Rydberg blockade on a 30-site patch of the triangular lattice, at detuning Δ = 4

30 atoms sit on a triangular grid of spacing 1 (dots are empty):
 .   .   1   2   3   4   .   .
   5   6   7   8   9  10  11
12  13  14  15  16  17  18  19
   .  20  21  22  23  24   .
 .  25  26  27  28  29  30   .
A radius of 1.9 blockades 120 pairs. No such pair may be doubly excited. In units of half the Rabi frequency, H = −Σ σˣᵢ − Δk on the allowed configurations, where k counts excited atoms and Δ = 4. Bound the lowest energy E₀.

Bounds, including those on Hψ/ψ, ⟨k⟩ and the cliques' levels, are rounded outwards (lower ones down, upper ones up). Widths come from the printed bounds.

Keeping the blockade only inside the cliques {1,7,14}, {2,8,9,15}, {3,16}, {4,17}, {5,6,12,13}, {10,11,18,19}, {20,21,25,26}, {22,27,28}, {23,24,29,30} enlarges the space, which can only lower the energy. Each clique is then a superatom whose drive grows as √size, with lowest level −(4 + √(16 + 4×4))/2 > −4.829, −(4 + √(16 + 4×3))/2 > −4.646 and −(4 + √(16 + 4×2))/2 > −4.45, so E₀ ≥ −5×4.829 − 2×4.646 − 2×4.45 = −42.337.

Off-diagonal elements are ≤ 0, so E₀ ≥ min Hψ/ψ for any ψ > 0 (Barta). The N(k) configurations with k excitations leave at most F(k) atoms free to be excited. Take ψ = 1.4ᵏ. Then Hψ/ψ (last column) is lowest for an excited set that leaves the most free:
k | N | such a set | its free atoms | F | −k/1.4 − 4k − 1.4F ≥
0 | 1 | {} | {1…30} | 30 | −42
1 | 30 | {12} | {1,2,3,4,7…11,14…19,21…30} | 25 | −39.72
2 | 315 | {12,25} | {1,2,3,4,7…11,14…19,22,23,24,27,28,29,30} | 22 | −40.23
3 | 1476 | {1,12,25} | {3,4,9,10,11,15…19,22,23,24,27,28,29,30} | 17 | −37.95
4 | 3310 | {12,19,25,30} | {1,2,3,4,7,8,9,14,15,16,17,22,27,28} | 14 | −38.46
5 | 3581 | {2,12,14,25,27} | {4,10,11,16,17,18,19,24,29,30} | 10 | −37.58
6 | 1862 | {1,3,12,17,19,30} | {15,21,25,26,27,28} | 6 | −36.69
7 | 502 | {1,3,15,17,19,28,30} | {12,13,25,26} | 4 | −38.6
8 | 72 | {1,3,12,15,17,19,28,30} | {25,26} | 2 | −40.52
9 | 6 | {1,3,12,15,17,19,25,28,30} | {} | 0 | −42.43
So this ψ gives E₀ ≥ −42.43. From above, ψ = 6.3ᵏ weights the rows by N×39.69ᵏ, mostly k = 7 (3.9%), k = 8 (22.2%) and k = 9 (73.5%). The unrounded weights give ⟨k⟩ ≥ 8.688, so E₀ ≤ −(4 + 2/6.3)⟨k⟩ ≤ −37.51.

Now let ψ be any function of k. Barta gives E₀ ≥ −40.09 if every ratio r(k) = ψ(k+1)/ψ(k) has F(k)r(k) ≤ 40.09 − 4k − k/r(k−1). Rounding each down:
  r(0) = 40.09/30 → 1.336
  r(1) = (40.09 − 4 − 1/1.336)/25 → 1.413
  r(2) = (40.09 − 8 − 2/1.413)/22 → 1.394
  r(3) = (40.09 − 12 − 3/1.394)/17 → 1.525
  r(4) = (40.09 − 16 − 4/1.525)/14 → 1.533
  r(5) = (40.09 − 20 − 5/1.533)/10 → 1.682
  r(6) = (40.09 − 24 − 6/1.682)/6 → 2.087
  r(7) = (40.09 − 28 − 7/2.087)/4 → 2.183
  r(8) = (40.09 − 32 − 8/2.183)/2 → 2.212
and finally 40.09 − 36 − 9/2.212 ≈ 0.021 ≥ 0. This is a tridiagonal eigenproblem with squared off-diagonals (k+1)F(k) = 30, 50, 66, 68, 70, 60, 42, 32, 18. Rayleigh's upper bound replaces F(k) by its mean (k+1)N(k+1)/N(k), giving 30, 2²×315/30 ≈ 42.0, 3²×1476/315 ≈ 42.2, 4²×3310/1476 ≈ 35.9, 5²×3581/3310 ≈ 27.0, 6²×1862/3581 ≈ 18.7, 7²×502/1862 ≈ 13.2, 8²×72/502 ≈ 9.18, 9²×6/72 ≈ 6.75.

Barta's and Rayleigh's bounds, each optimized separately, with parameters counted after symmetry and widths relative to the 2.4341 that driving provably gains below −36:
  ψ(k), from the two tridiagonal eigenvalues (9 parameters): [−40.0801, −37.5217], 105%
  a factor per excited atom (16 parameters, 0.3 s): [−40.5692, −38.0728], 103%
  × a function of k (24 parameters, 0.3 s): [−39.5444, −38.0730], 60%
  × a factor per free atom (40 parameters, 3 s): [−38.5251, −38.4076], 4.8%
  eigenvector (all 11,155 configurations): [−38.4342, −38.4341]

Eigenvectors also give E₀ ≥ −36.3257 at Δ = 3.75 and −40.5568 at 4.25. By concavity in Δ, the ground state's ⟨k⟩ lies between 4(38.4341 − 36.3257) = 8.4336 and 4(40.5568 − 38.4341) = 8.4908. So a measurement finds one of the 6 maximum independent sets with probability ≥ ⟨k⟩ − 8 ≥ 0.4336 (numerically 0.58).